Ising model on the star lattice, with J₁, J₂, J₄ and J₅

The infinite star lattice has sites (0,−5), (−5,0), (5,0), (3,1), (1,3), (0,5), repeated with periods (4,4) and (−4,8), with metric R² = x² + xy + y². Each site has a spin σ = ±1, and H = Σ J σᵢσⱼ, counting each pair once, with couplings labelled by symmetry class.

class | R² | example | pairs per site
1 | 3 | (5,0) to (3,1) | 1
2 | 4 | (3,1) to (1,3) | 1/2
4 | 25 | (5,0) to (0,5) | 1
5 | 27 | (7,0) to (1,3) | 1

Bound the ground-state energy per site, E₀, for (J₁, J₂, J₄, J₅) = (10, −1, 2, 1), (6, 2, −4, 5), (10, −8, −1, −4), (4, 2, 1, 1) and (20, 17, −19, 3).

With spatial averages C = ⟨σᵢσⱼ⟩, the energy per site is E = J₁C₁ + (1/2)J₂C₂ + J₄C₄ + J₅C₅. An inequality that holds in every state of a small cluster can be averaged over all the cluster's symmetry images. That makes it a linear constraint on these moments in any configuration, periodic or not. Below, a, b, c, … are the values on a cluster's sites, in order, and brackets give the classes of their pairs. Each step adds a constraint that the last optimum violates, and minimizes E again. The steps were picked from a wider search, with the final certificate known.

For (10, −1, 2, 1), E = 10C₁ − (1/2)C₂ + 2C₄ + C₅. Term by term, E ≥ −27/2 at the moments (C₁, C₂, C₄, C₅) = (−1, 1, −1, −1).
On the equilateral triangle a (4,−1), b (5,0), c (3,1) [all pairs in class 1], ⟨(a+b+c)²⟩ = 3 + 6C₁ ≥ 1, as the sum is odd, so L₁ = 1 + 3C₁ ≥ 0. It was −2 at the last optimum; now linear programming gives E ≥ −41/6 at (−1/3, 1, −1, −1).
On the equilateral triangle a (4,−3), b (7,0), c (1,3) [all pairs in class 5], (a+b+c)² ≥ 1 gives L₂ = 1 + 3C₅ ≥ 0. It was −2; now E ≥ −37/6 at (−1/3, 1, −1, −1/3).
On a (5,0), b (7,0), c (1,3), d (0,5) [cd in class 1; ab in 2; da in 4; bc in 5], one of a = b, b ≠ c, c ≠ d, d ≠ a must fail. Their failure rates obey (1 − C₂)/2 + (1 + C₅)/2 + (1 + C₁)/2 + (1 + C₄)/2 ≥ 1, or L₃ = 2 + C₁ − C₂ + C₄ + C₅ ≥ 0. It was −2/3; now E ≥ −35/6 at (−1/3, 1/3, −1, −1/3).
On (5,0), (3,1), (0,5) [ab in 1; bc in a further class 3, with R² = 13; ac in 4], (a+b+c)² ≥ 1 gives 1 + C₁ + C₄ + C₃ ≥ 0. On a (4,−3), b (5,0), c (7,0), d (3,1), e (1,3) [bd in 1; bc, de in 2; ab, ad, be, cd in 3; ac, ae, ce in 5], ⟨(a−b+c−d+e)²⟩ = 5 + 2C₁ − 4C₂ + 6C₅ − 8C₃ ≥ 1, so 2 + C₁ − 2C₂ + 3C₅ − 4C₃ ≥ 0. Adding these two with weights 4 and 1 cancels C₃ and leaves L₄ = 6 + 5C₁ − 2C₂ + 4C₄ + 3C₅ ≥ 0. It was −4/3; now E ≥ −11/2 at (−1/3, −1/3, −1, −1/3).
The certificate is E + 11/2 = (35/12)L₁ + (1/12)L₂ + (1/4)L₄ + (1 + C₄), in which no term is negative. From above, a search of periodic cells suggests σ = −1 only where 4x − y ≡ 1, 4, 5, 7, 8, 11, 19, 20, 23, 37, 40, 41 mod 48 (24-site cell). Per cell 16 of 24, 8 of 12, 24 of 24 and 16 of 24 pairs are antiparallel, which matches the optimum, so E₀ = −11/2.
Relative to the ordering energy (a uniformly random configuration’s energy minus this one’s), 11/2, the gap went 145%, 24%, 12%, 6.1%, 0, and dropping one constraint reopens it to 103% (L₁), 2.0% (L₂) or 6.1% (L₄). For general couplings the multipliers are (4J₁ + 5J₂)/12 on L₁, (3J₂ + 4J₅)/12 on L₂, −J₂/4 on L₄ and J₂ + J₄ on (1 + C₄). Varying J₅ alone, the proof holds for J₅ ≥ 3/4.

For (6, 2, −4, 5), E = 6C₁ + C₂ − 4C₄ + 5C₅. With L₁ to L₄, E ≥ −26/3 at (−1/3, −1, 1, −1/3).
On a (5,0), b (0,5), c (1,3), d (3,1) [bc, da in 1; cd in 2; ab in 4], one of a = b, b ≠ c, c ≠ d, d ≠ a must fail. Their failure rates obey (1 − C₄)/2 + 2(1 + C₁)/2 + (1 + C₂)/2 ≥ 1, or L₅ = 2 + 2C₁ + C₂ − C₄ ≥ 0. It was −2/3; now E ≥ −8 at (−1/3, −1/3, 1, −1/3).
On (5,0), (3,1), (0,5) [ab in 1; bc in 3; ac in 4], (a+b−c)² ≥ 1 gives 1 + C₁ − C₄ − C₃ ≥ 0. On a (4,−3), b (5,0), c (7,0), d (3,1), e (1,3) [bd in 1; bc, de in 2; ab, ad, be, cd in 3; ac, ae, ce in 5], ⟨(a+b+c+d+e)²⟩ = 5 + 2C₁ + 4C₂ + 6C₅ + 8C₃ ≥ 1, so 2 + C₁ + 2C₂ + 3C₅ + 4C₃ ≥ 0. Adding these two with weights 4 and 1 cancels C₃ and leaves L₆ = 6 + 5C₁ + 2C₂ − 4C₄ + 3C₅ ≥ 0. It was −4/3; now E ≥ −22/3 at (−1/3, 1/3, 1, −1/3).
The certificate is E + 22/3 = (7/6)L₁ + (7/6)L₂ + (1/2)L₆ + 2(1 − C₄). Take σ = −1 only where y ≡ 0, 1, 5, 7, 11, 12 mod 16 (24-site cell). Per cell 16 of 24, 4 of 12, 0 of 24 and 16 of 24 pairs are antiparallel, which matches the optimum, so E₀ = −22/3.
Relative to the ordering energy, 22/3, the gap went 18%, 9.1%, 0, and dropping one constraint reopens it to 18% (L₁), 27% (L₂) or 9.1% (L₆). The simpler choice of σ = −1 only where x ≡ 0, 5, 7 mod 12 (18-site cell) has moments (−1/3, 1, 1, −1/3), so the certificate's nonzero term is L₆ = 4/3, and it lies (1/2)·(4/3) = 2/3 above the lower bound.

For (10, −8, −1, −4), E = 10C₁ − 4C₂ − C₄ − 4C₅. With L₁ to L₆, E ≥ −37/3 at (−1/3, 1, 1, 1).
On a (5,0), b (7,0), c (1,3), d (3,1) [da in 1; ab, cd in 2; bc in 5], one of a = b, b = c, c = d, d ≠ a must fail. Their failure rates obey 2(1 − C₂)/2 + (1 − C₅)/2 + (1 + C₁)/2 ≥ 1, or L₇ = 2 + C₁ − 2C₂ − C₅ ≥ 0. It was −4/3; now E ≥ −29/3 at (−1/3, 1/3, 1, 1).
On the sites of L₃, one of a = b, b = c, c ≠ d, d = a must fail. Their failure rates obey (1 − C₂)/2 + (1 − C₅)/2 + (1 + C₁)/2 + (1 − C₄)/2 ≥ 1, or L₈ = 2 + C₁ − C₂ − C₄ − C₅ ≥ 0. It was −2/3; now E ≥ −9 at (−1/3, 1/3, 1/3, 1).
On a (5,0), b (7,0), c (3,1), d (8,1), e (1,3), f (8,3), g (0,5), k (0,7), add these lines, whose means follow the arrows:
  2ac + bd + eg → 4C₁
  −(ab + ce + df + gk) → −4C₂
  −(ag + cd) → −2C₄
  −2(af + be + ck) → −6C₅
  dg − fk → 0, in a further class 8′, with R² = 48
Over 2⁸ states the least sum is −8, so L₉ = 4 + 2C₁ − 2C₂ − C₄ − 3C₅ ≥ 0. It was −2/3; now E ≥ −25/3 at (−1/3, 5/9, 5/9, 5/9).
The certificate is E + 25/3 = (7/3)L₁ + L₇ + L₉. Take σ = −1 only where y ≡ 0, 1, 3, 4, 7, 13 mod 16 (24-site cell). Per cell 16 of 24, 4 of 12, 16 of 24 and 0 of 24 pairs are antiparallel, and the moments are (−1/3, 1/3, −1/3, 1), so E₀ = −25/3.
Relative to the ordering energy, 25/3, the gap went 48%, 16%, 8.0%, 0, and dropping one constraint reopens it to 56% (L₁), 13% (L₇) or 8.0% (L₉). The simpler choice of σ = −1 only where x − y ≡ 1, 2, 3 mod 8 (12-site cell) has moments (−1/3, 1/3, −1, 1), so the certificate's nonzero term is L₉ = 2/3, and it lies 2/3 above the lower bound.

For (4, 2, 1, 1), E = 4C₁ + C₂ + C₄ + C₅. With L₁ to L₉, E ≥ −11/3 at (−1/3, −1, −1, −1/3).
The certificate is E + 11/3 = (4/3)L₁ + (1/3)L₂ + (1 + C₂) + (1 + C₄). Take σ = −1 only at (3,−4), (−1,−3), (4,−1), (7,0), (−4,1), (1,3), (−3,4), (0,5), (5,7), with periods (12,0), (0,12) (18-site cell). Per cell 12 of 18, 9 of 9, 18 of 18 and 12 of 18 pairs are antiparallel, which matches the optimum, so E₀ = −11/3.
Relative to the ordering energy, 11/3, dropping one constraint reopens the gap to 55% (L₁) or 14% (L₂). For general couplings the multipliers are J₁/3 on L₁, J₅/3 on L₂, J₂/2 on (1 + C₂) and J₄ on (1 + C₄). Varying J₂ alone, the proof holds for J₂ ≥ 0. Below 0 the structure is beaten by σ = −1 only where 4x − y ≡ 1, 4, 5, 7, 8, 11, 19, 20, 23, 37, 40, 41 mod 48 (24-site cell), with moments (−1/3, −1/3, −1, −1/3).

For (20, 17, −19, 3), E = 20C₁ + (17/2)C₂ − 19C₄ + 3C₅. With L₁ to L₉, E ≥ −169/6 at (−1/3, −1/3, 1, 1/9).
On (5,0), (3,1), (0,5) [ab in 1; bc in 3; ac in 4], (a+b−c)² ≥ 1 gives 1 + C₁ − C₄ − C₃ ≥ 0. On a (4,−1), b (5,0), c (7,0), d (3,1), e (1,3) [ab, ad, bd in 1; bc, de in 2; ac, ae, be, cd in 3; ce in 5], ⟨(a+b+c+d+e)²⟩ = 5 + 6C₁ + 4C₂ + 2C₅ + 8C₃ ≥ 1, so 2 + 3C₁ + 2C₂ + C₅ + 4C₃ ≥ 0. Adding these two with weights 4 and 1 cancels C₃ and leaves L₁₀ = 6 + 7C₁ + 2C₂ − 4C₄ + C₅ ≥ 0. It was −8/9; now E ≥ −55/2 at (0, −1, 1, 0).
On a (3,1), b (3,−4), c (1,−4), d (−4,1), e (−4,3), f (1,3) [bc, de, fa in 2; ab, cd, ef in 4], one of a = b, b ≠ c, c = d, d ≠ e, e = f, f ≠ a must fail. Their failure rates obey 3(1 − C₄)/2 + 3(1 + C₂)/2 ≥ 1, or L₁₁ = 4 + 3C₂ − 3C₄ ≥ 0. It was −2; now E ≥ −77/3 at (−1/6, −1/3, 1, −1/6).
On a (1,−4), b (−1,−3), c (−3,−1), d (4,−1), e (−5,0), f (−4,1), g (3,1), k (−4,3), l (1,3), m (−3,4), o (−1,4), p (−5,5), r (0,5), add:
  2(cf + km + lo) + ab + dg + ef + kp + mp + or → 12C₁
  2(bc + gl) + fk + mo → 6C₂
  −2(af + do + ep + pr) − 5(cm + kl) → −18C₄
  bk + fo + gm → 3C₅
  be + gr − (fm + ko) → 0, in class 3
  ag + bd − (bm + gk) → 0, in a further class 7, with R² = 39
  bg − cl → 0, in class 8′
Over 2¹³ states the least sum is −21, so L₁₂ = 7 + 4C₁ + 2C₂ − 6C₄ + C₅ ≥ 0. It was −1/2; now E ≥ −51/2 at (−1/3, −1/3, 1, 1).
The certificate is E + 51/2 = (23/12)L₁ + (3/4)L₁₀ + (5/6)L₁₁ + (9/4)L₁₂. Take σ = −1 only where x + y ≡ 0, 3, 5 mod 8 (12-site cell). Per cell 8 of 12, 4 of 6, 0 of 12 and 0 of 12 pairs are antiparallel, which matches the optimum, so E₀ = −51/2.
Relative to the ordering energy, 51/2, the gap went 10%, 7.8%, 0.65%, 0, and dropping one constraint reopens it to 1.6% (L₁₀) or 0.65% (L₁₂). Dropping just L₁ or L₁₁ costs nothing. As C₅ = 1 − (10/3)L₁ + 2L₁₀ − (2/3)L₁₁ − L₁₂, and C₅ ≤ 1 always, any configuration within ε of E₀ has 1 − (40/23)ε ≤ C₅ ≤ 1.

The searches whose results were kept took 0.8 s.